Two proposed lower bounds for Ni¹³⁺

In atomic units and in the continuum, 15 electrons around a fixed charge 28 have H = Σ (pᵢ²/2 − 28/rᵢ) + Σ 1/rᵢⱼ, with 105 pairs. E is the lowest energy.
Test these claims.
(a) The shells hold 2, 8, 5. Drop the repulsion within each shell, and let the lower shells screen the nucleus: E ≥ −2·28²/2 − 8·26²/8 − 5·18²/18.
(b) The shells hold 2, 8, 5. Each electron is screened by those in lower shells and by half of the others in its own, so E ≥ −2·27.5²/2 − 8·22.5²/8 − 5·16²/18.

Final and intermediate bounds are rounded outwards (lower ones down, upper ones up) unless marked otherwise. The gap comes from the printed bounds.

1. A trial state. For this bound, take the filling 1s² 2p⁶ 2s² 3d⁵, which needn't be the atom's own. Average over determinants and drop exchange. By Newton's theorem each pair repels by at most ⟨1/r⟩ of its later member, so each subshell sees a point charge Z* and can be hydrogenic. Within a nodeless one there is a further factor 1 − C(4n, 2n)/16ⁿ, at most 5/8 for 1s, 0.73 for 2p and 0.78 for 3d. Some combination of hydrogenic 1s and 2s is orthogonal to the 1s already chosen, and serves as 2s with energy at most −Z*²/8.
1s²: Z* = 28 − 5/16 = 27.6875, energy −2·27.6875²/2 ≤ −766.5
2p⁶: Z* = 28 − 2 − 2.5·0.73 = 24.175, energy −6·24.175²/8 ≤ −438.3
2s²: Z* = 28 − 8 − 0.5 = 19.5, energy −2·19.5²/8 ≤ −95.0
3d⁵: Z* = 28 − 10 − 2·0.78 = 16.44, energy −5·16.44²/18 ≤ −75.0
The sum gives E ≤ −1374.8.

2. A bound that holds. Without repulsion the levels −392/n² fill as 2, 8, 5, so E ≥ −392·(2 + 8/4 + 5/9) = −16072/9 ≥ −1785.8.

3. The claims.
(a) comes to −1550, which the bounds here don't decide. The argument fails. A point charge at the nucleus can repel more than the electron that it stands for: 1/r₁₂ ≥ 1/r₂ fails whenever electron 1 is on the far side.
(b) comes to −1333.7 (rounded down), and is false: the trial state lies at least 41.1 below it. Newton's theorem makes that the most screening, not the least, so the number is an upper bound.

Result: −1785.8 ≤ E ≤ −1374.8. The gap is 29.9% of the trial state's total binding, 1374.8.